15 + 2 + 3 unequal charges on the sphere S² with the Gaussian core exp(−3r²)

20 classical particles lie on the unit sphere in ℝ³: 15 of kind A with charge q = 1, 2 of kind B with charge q = 4 and 3 of kind C with charge q = 10. A pair at chord distance r has the energy qq′ times exp(−3r²). Enclose the lowest total energy E₀.

Bounds are rounded outwards (lower ones down, upper ones up). Unless stated otherwise, gaps come from the printed bounds, and shares of the gap are rounded so that they add up.

With t = x·y = 1 − r²/2, two unit charges have f(t) = exp(6t − 6). The zonal polynomials of S² are P₁ = t, P₂ = (3t² − 1)/2, P₃ = (5t³ − 3t)/2, P₄ = (35t⁴ − 30t² + 3)/8, … By the addition theorem, Σ_ij z_i z_j P_k(t_ij) ≥ 0 for any weights z.

First take z = q. Then any h = Σ c_k P_k ≤ f with c₁, c₂, … ≥ 0 gives E₀ ≥ [2809c₀ − 347h(1)]/2, as Σq = 53 and Σq² = 347. That is the Delsarte–Yudin problem for M = 2809/347 ≈ 8.095 equal particles. If their low multipoles vanished, a particle's partners would have Σ t^j = M⟨t^j⟩ − 1, with the uniform average ⟨t^j⟩, that is −1, 1.6984, −1, 0.619, … The best h of degree m touches f at the nodes t of their Gauss or Radau rule, with weights w, and proves 173.5 Σ w f. The table uses the unrounded t and w.
m | t (w) | f(t) | lower bound
1 | −0.141 (7.1) | 0.001064 | 1.3
2 | −1 (1.63), 0.115 (5.47) | 6.144×10⁻⁶, 0.004929 | 4.6
3 | −0.724 (2.78), 0.236 (4.31) | 3.219×10⁻⁵, 0.01019 | 7.6

A single h touches f at the same t for all pairs, whatever their charges. Instead give pairs of the kinds a and b their own h_ab = c_ab + Σ G_k[a, b] P_k ≤ f. If the matrices G_k are positive semidefinite, each multipole term T_k = ½ Σ_ij q_i q_j G_k[a_i, a_j] P_k(t_ij) is nonnegative, and E is a constant plus Σ_pairs qq′(f − h_ab) + Σ T_k. A certificate of degree 3, checked in interval arithmetic, is
h_AA = 0.03899 + 0.1498 P₁ + 0.1485 P₂ + 0.1228 P₃
h_AB = 0.03712 + 0.1072 P₁ + 0.1034 P₂ + 0.0642 P₃
h_AC = 0.02752 + 0.0676 P₁ + 0.0592 P₂ + 0.0296 P₃
h_BB = 0.03022 + 0.0768 P₁ + 0.0722 P₂ + 0.034 P₃
h_BC = 0.02098 + 0.0484 P₁ + 0.0413 P₂ + 0.0156 P₃
h_CC = 0.014 + 0.0306 P₁ + 0.0237 P₂ + 0.0072 P₃
The G_k pass an exact positivity test, with determinants 1.1×10⁻⁹, 2.1×10⁻⁹, 1.6×10⁻⁹. The constant is qq′c_ab for each pair, less ½q² Σ_k G_k[a, a] for each particle:
E₀ ≥ 105 × 0.03899 + 120 × 0.03712 + 450 × 0.02752 + 16 × 0.03022 + 240 × 0.02098 + 300 × 0.014 − 7.5 × 0.4211 − 16 × 0.183 − 150 × 0.0615 = 15.33982.

Semidefinite programs give the best certificates. The middle columns are the dual optimum's nearest shell with at least 0.05 partners, as t (partners), and are uncertified.
degree | A around A | A around B | A around C | B around B | B around C | C around C | lower bound | seconds
1 | 0.034 (14) | −0.026 (15) | −0.1 (15) | −0.087 (1) | −0.16 (2) | −0.234 (2) | 1.6 | 0.1
2 | 0.371 (11.51) | 0.283 (11.36) | 0.177 (10.21) | 0.196 (1) | 0.092 (1.43) | −0.012 (1.97) | 6.9 | 0.2
3 | 0.611 (8.85) | 0.487 (6.11) | 0.325 (6.93) | 0.379 (0.96) | 0.233 (1.34) | 0.104 (1.58) | 15.38 | 0.2
5 | 0.764 (5.66) | 0.529 (5.71) | 0.375 (5.3) | −0.569 (0.67) | 0.274 (1.51) | 0.138 (1.53) | 20.63 | 0.3
7 | 0.816 (4.49) | 0.553 (4.04) | 0.372 (3.41) | 0.443 (0.42) | 0.3 (1.47) | 0.175 (1.92) | 21.781 | 0.5
12 | 0.837 (3.61) | 0.553 (4.09) | 0.381 (3.24) | 0.453 (0.33) | 0.304 (1.46) | 0.176 (1.93) | 21.882 | 1.0
20 | 0.841 (3.4) | 0.553 (4.12) | 0.381 (3.23) | 0.453 (0.3) | 0.304 (1.47) | 0.176 (1.93) | 21.882 | 1.7

The best of 800 numerical descents (point group C1) has its nearest pairs in these ranges (up to four in a row).
pairs | t (partners) | energy of all such pairs
A around A | 0.94 to 0.18 (9.07), 0.12 to 0.02 (0.67), −0.04 to −0.37 (2.93), −0.47 to −0.58 (0.67) | 11.553
A around B | 0.63 to 0.57 (4), 0.34 (1), 0.24 to 0.19 (1), 0.08 to −0.05 (3) | 3.245
A around C | 0.47 to 0.38 (3), 0.1 (0.33), −0.04 to −0.07 (0.67), −0.19 to −0.22 (1.67) | 2.951
B around B | −0.5 (1) | 0.002
B around C | 0.31 to 0.29 (1.33), −0.81 (0.67) | 2.402
C around C | 0.17 to 0.16 (2) | 2.010
So 21.882 ≤ E₀ ≤ 22.163. Relative to the upper bound, the gap is 66% with a single h of degree 3, and with matrices 93% at degree 1, 69% at 2, 31% at 3, 6.9% at 5, 1.7% at 7, 1.3% at 12 and 1.3% at 20.

From unrounded values, the last gap comes from f − h on AC pairs (21%), f − h on AB pairs (15%), T₇ (15%), T₃ (12%) and other terms, each no larger (37% in all). In the degree-20 certificate, the top eigenvectors of G₁, G₂, …, times the charges, weight a C 4.37, 3.69, 2.45, 0.85, −0.78, −1.61, −1.2, 0.45 times as much as an A, against the charge ratio 10.